Density-matrix conditions for a seven-site piece of the triangular lattice in the Hubbard model

The sites, with one orbital each, lie on a triangular grid:

 1       2
   3   4   5   6
         7

The eight nearest-neighbour bonds are 3–4–5–6, 1–3, 2–4, 2–5, 4–7 and 5–7. The Hamiltonian is H = −t Σ hᵢⱼ + U Σ nᵢ↑nᵢ↓, where hᵢⱼ = Σσ (c†ᵢσ cⱼσ + h.c.) hops along a bond. Here t = −1 and U = 3, so energies are in units of |t|.

We bound E₀, the lowest energy of this finite lattice model with six electrons and any spin, by minimizing ⟨H⟩ under conditions that every two-electron density matrix obeys. The dual solutions are verified in interval arithmetic.

Bounds are rounded outwards (lower ones down, upper ones up). Gaps, gains and their percentages come from the printed numbers.

The one-electron levels are −1.858, −1.691, −0.678, 0, 0.298, 1.122 and 2.807, so six free electrons close a shell below a gap of 0.678. The best determinant found, which breaks spin symmetry with |n↑ − n↓| up to 0.74, gives E₀ ≤ −4.809 and a Lanczos vector of spin 0 over 1225 determinants gives E₀ ≤ −5.562, a correlation energy of 0.753.

Averaged over spin rotations and the symmetry (2↔7), the one- and two-electron density matrices have 437 distinct entries, which fix ⟨H⟩ and are tied by ⟨Σnᵢ⟩ = 6 and ⟨c†c(Σnᵢ − 6)⟩ = 0. Condition D asks for ⟨A†A⟩ ≥ 0 for every combination A of products cc, which gives blocks of 28 singlet and 21 triplet pairs. Alone, it lets all 15 electron pairs take the ground state of two electrons with the one-body terms divided by 5. That energy is at least −0.6826 for a singlet and −0.7098 for a triplet, so E₀ ≥ 15×(−0.7098) = −10.6470. This puts 3.00 electrons in one orbital.

Q does the same for c†c†, and G for c†c less a constant, with 49 charge and 49 spin operators. T1 and T2 ask for ⟨A†A + AA†⟩ ≥ 0 with A made of ccc or of c†cc, in which three-electron terms cancel; T2 has 343 spin-½ and 147 spin-3/2 operators. Symmetry splits the blocks further.

conditions | largest block | seconds | E₀ ≥ | gap/correlation energy
DQ | 22 | 0.2 | −6.539 | 130%
DG | 37 | 0.2 | −5.789 | 30%
DQG | 37 | 0.2 | −5.742 | 24%
DQG + T1 | 76 | 0.7 | −5.643 | 11%
DQG + T2 terms within a bond | 42 | 0.3 | −5.742 | 24%
DQG + T2 terms on any two sites | 99 | 0.5 | −5.687 | 17%
DQG + T1 + T2 | 234 | 5.7 | −5.588 | 3.5%

The optima found violate the missing conditions by these lowest eigenvalues, for A with a unit vector of coefficients over distinct products of spin orbitals.

optimum | Q (singlet, triplet) | G (charge, spin) | T1 (spin ½, 3/2) | T2 (spin ½, 3/2)
D | −2.0, −0.50 | −6.0, −1.0 | −2.0, −0.50 | −6.0, −1.0
DQ | imposed | −0.26, −0.28 | −0.11, −0.061 | −0.36, −0.32
DG | −0.052, −0.0077 | imposed | −0.062, −0.031 | −0.086, −0.038
DQG | imposed | imposed | −0.036, −0.024 | −0.052, −0.032
DQG + T1 | imposed | imposed | imposed | −0.012, −0.013

A most violated T2 operator at the DQG optimum has 1%, 62% and 37% of its weight on one, two and three sites. Of the 0.154 that T1 and T2 gain together, T1 alone brings 64% and T2 within bonds 0%. Taking one block out of DQG lowers its unrounded bound by 0.252 for D's singlets, 0.158 for G's spin block, 0.045 for Q's singlets, 0.032 for G's charge block and 0.011 for D's triplets, and by under 0.001 for Q's triplets. Some of the uncertified optimal moments compare with the symmetry-averaged trial state's as follows.

moment | DQ | DQG | all five | trial state
⟨n₁⟩ | 0.921 | 0.897 | 0.934 | 0.944
⟨n₂⟩ | 0.738 | 0.763 | 0.726 | 0.715
⟨n₃⟩ | 0.935 | 0.900 | 0.941 | 0.952
⟨n₄⟩ | 0.901 | 0.909 | 0.900 | 0.897
⟨n₅⟩ | 0.930 | 0.935 | 0.939 | 0.940
⟨n₁↑n₁↓⟩ | 0.048 | 0.058 | 0.079 | 0.084
⟨n₂↑n₂↓⟩ | 0.008 | 0.027 | 0.030 | 0.031
⟨n₃↑n₃↓⟩ | 0.058 | 0.087 | 0.111 | 0.115
⟨n₄↑n₄↓⟩ | 0.060 | 0.111 | 0.130 | 0.135
⟨n₅↑n₅↓⟩ | 0.072 | 0.122 | 0.139 | 0.144
⟨h₁₃⟩ | −1.523 | −1.323 | −1.429 | −1.462
⟨h₂₄⟩ | −0.903 | −0.834 | −0.875 | −0.892
⟨h₂₅⟩ | −0.658 | −0.705 | −0.676 | −0.667
⟨h₃₄⟩ | −0.754 | −0.910 | −0.832 | −0.798
⟨h₄₅⟩ | −0.575 | −0.564 | −0.608 | −0.616
⟨S₁·S₃⟩ | −0.798 | −0.405 | −0.455 | −0.474
⟨S₂·S₄⟩ | −0.217 | −0.114 | −0.113 | −0.113
⟨S₂·S₅⟩ | −0.111 | −0.089 | −0.068 | −0.062
⟨S₃·S₄⟩ | −0.192 | −0.172 | −0.127 | −0.111
natural occupation 2 | 1.880 | 1.849 | 1.840 | 1.841
natural occupation 3 | 1.767 | 1.504 | 1.668 | 1.723
natural occupation 4 | 0.171 | 0.333 | 0.230 | 0.216
natural occupation 5 | 0.120 | 0.242 | 0.213 | 0.179

As U varies, the first three rungs give these lower bounds.

U | best determinant | trial spin | E₀ ≤ | DQ | DG | DQG | last gap/correlation energy
−4 | −15.533 | 0 | −16.178 | −61.079 | −16.379 | −16.351 | 27%
1 | −7.073 | 0 | −7.204 | −7.446 | −7.225 | −7.220 | 12%
2 | −5.747 | 0 | −6.257 | −6.885 | −6.357 | −6.329 | 14%
4 | −4.207 | 0 | −5.054 | −6.310 | −5.417 | −5.351 | 35%
8 | −3.345 | 0 | −3.995 | −5.877 | −4.752 | −4.620 | 96%
16 | −2.951 | 1 | −3.343 | −5.608 | −4.412 | −4.223 | 224%